Certifying the spin gap of a C₁₂H₁₂ dication with one pentagon in the extended Hubbard model

The neutral parent is C₁₂H₁₂, with the SMILES [CH2]C([CH2])=CC1=C(C=C)C=CC1=C. Its 12 carbons, numbered in that order, have one π orbital each, and the 12 bonds are 1–2–3, 4–5–6–7–8, 9–10–11–12, 2–4, 5–11 and 6–9. The Hamiltonian is H = −t Σ hᵢⱼ + U Σ nᵢ↑nᵢ↓ + V Σ (nᵢ − 1)(nⱼ − 1), where hᵢⱼ = Σσ (c†ᵢσ cⱼσ + h.c.) hops along a bond. Here t = 1, U = 3 and V = 1 on the bonds, so energies are in units of t.

For 10 π electrons in this finite lattice model, E(S) is the lowest energy with total spin S. Which spin lies lowest, and by how much?

Bounds are rounded outwards (lower ones down, upper ones up). Gaps and ratios come from the rounded numbers.

The Hückel levels are −2.351, −1.753, −1.423, −0.886, −0.705, 0 (twice), 0.466, 0.961, 1.661, 1.843 and 2.189, so 10 free electrons close a shell below a gap of 0.705. The table has the first four of the six possible spins.

S | multiplets | free electrons | E(S) ≤ (Lanczos vector)
0 | 169,884 | −14.24 | −10.932
1 | 283,140 | −13.53 | −10.496
2 | 141,570 | −12.65 | −9.992
3 | 30,030 | −10.76 | −8.563

The trial states suggest Δ = E(1) − E(0) ≈ 0.436, but a positive lower bound on Δ needs a lower bound on E(1) above −10.932. We minimize ⟨H⟩ over moments for which ⟨A†B⟩ is a positive semidefinite matrix, and verify the dual solution in interval arithmetic. The sector enters as ⟨A†Z⟩ = 0 for Z = Σnᵢ − 10 and the total Sᶻ − S and S⁺, which annihilate a multiplet's top state. Moments are averaged over the symmetry (1↔3). Rung 0 draws A and B from 1, cᵢσ, nᵢ, nᵢ↑nᵢ↓, cᵢ↑cᵢ↓ and the spins Sᵢ, and each later rung adds a family, all together with adjoints, spin-rotated images and i ↔ j.

rung | added | moments | seconds | E(0) ≥ | E(1) ≥ | Δ ≥ | Δ ≤
0 | – | 413 and 758 | 1 | −15.063 | −14.583 | −3.651 | 4.567
1 | nᵢ↓cᵢ↑ on the 12 atoms | 580 and 1092 | 1.6 | −13.624 | −13.322 | −2.390 | 3.128
2 | c†ᵢσ cⱼσ′ and cᵢσ cⱼσ′ on the 12 bonds | 1271 and 2948 | 22 | −11.918 | −11.594 | −0.662 | 1.422
3 | Sᶻᵢcⱼ↑ + S⁻ᵢcⱼ↓ on the 12 bonds | 1836 and 4078 | 46 | −11.648 | −11.366 | −0.434 | 1.152

No rung proves Δ > 0: the last leaves 0.870 between the bounds on E(1), which is 2.0 times the expected gap. The differences of each rung's two lower bounds, 0.302, 0.324 and 0.282 from rung 1 on, are only estimates. At rung 1, a rotation-invariant mixture with only ⟨S²⟩ ≥ 2 has 580 moments and gives E(1) ≥ −13.624, a loss of 0.302. Keeping Sᶻ = 1 but dropping the condition on S⁺ gives −13.322, with no loss at these digits.

Some uncertified moments at rung 3, beside the symmetry-averaged trial states', are:

moment | S = 0, optimum | S = 0, trial | S = 1, optimum | S = 1, trial
⟨Sᶻ₁⟩ | 0.000 | 0.000 | 0.214 | 0.326
⟨Sᶻ₂⟩ | 0.000 | 0.000 | −0.004 | −0.029
⟨Sᶻ₄⟩ | 0.000 | 0.000 | 0.042 | 0.039
⟨Sᶻ₅⟩ | 0.000 | 0.000 | 0.060 | 0.107
⟨Sᶻ₆⟩ | 0.000 | 0.000 | 0.038 | 0.019
⟨Sᶻ₇⟩ | 0.000 | 0.000 | 0.025 | 0.013
⟨Sᶻ₈⟩ | 0.000 | 0.000 | 0.120 | 0.110
⟨Sᶻ₉⟩ | 0.000 | 0.000 | 0.071 | −0.022
⟨h₁₂⟩ | 1.185 | 1.248 | 1.084 | 1.027
⟨h₂₄⟩ | 0.822 | 0.722 | 0.955 | 1.041
⟨h₄₅⟩ | 1.303 | 1.423 | 1.191 | 1.115
⟨h₅₆⟩ | 0.880 | 0.832 | 0.859 | 0.675
⟨h₅,₁₁⟩ | 0.812 | 0.668 | 0.849 | 0.910
⟨h₆₇⟩ | 0.986 | 0.899 | 1.053 | 1.063
⟨h₆₉⟩ | 1.043 | 1.075 | 0.991 | 1.032
⟨h₇₈⟩ | 1.446 | 1.575 | 1.320 | 1.383
electrons per orbital at −0.886 | 1.814 | 1.882 | 1.631 | 1.764
electrons per orbital at −0.705 | 1.610 | 1.840 | 1.255 | 1.104
electrons per orbital at 0.000 | 0.265 | 0.109 | 0.540 | 0.561
electrons per orbital at 0.466 | 0.082 | 0.094 | 0.095 | 0.086

For other values of V the first rungs give these lower bounds on Δ.

V | E(0) ≤ | E(1) ≤ | difference | rung 1 | rung 2
0 | −9.518 | −9.289 | 0.229 | −0.838 | −0.586
0.375 | −9.944 | −9.656 | 0.288 | −1.371 | −0.618
0.75 | −10.484 | −10.118 | 0.366 | −1.962 | −0.655
1.5 | −12.172 | −11.496 | 0.676 | −3.288 | −0.601
3 | −20.905 | −19.693 | 1.212 | −4.346 | 0.071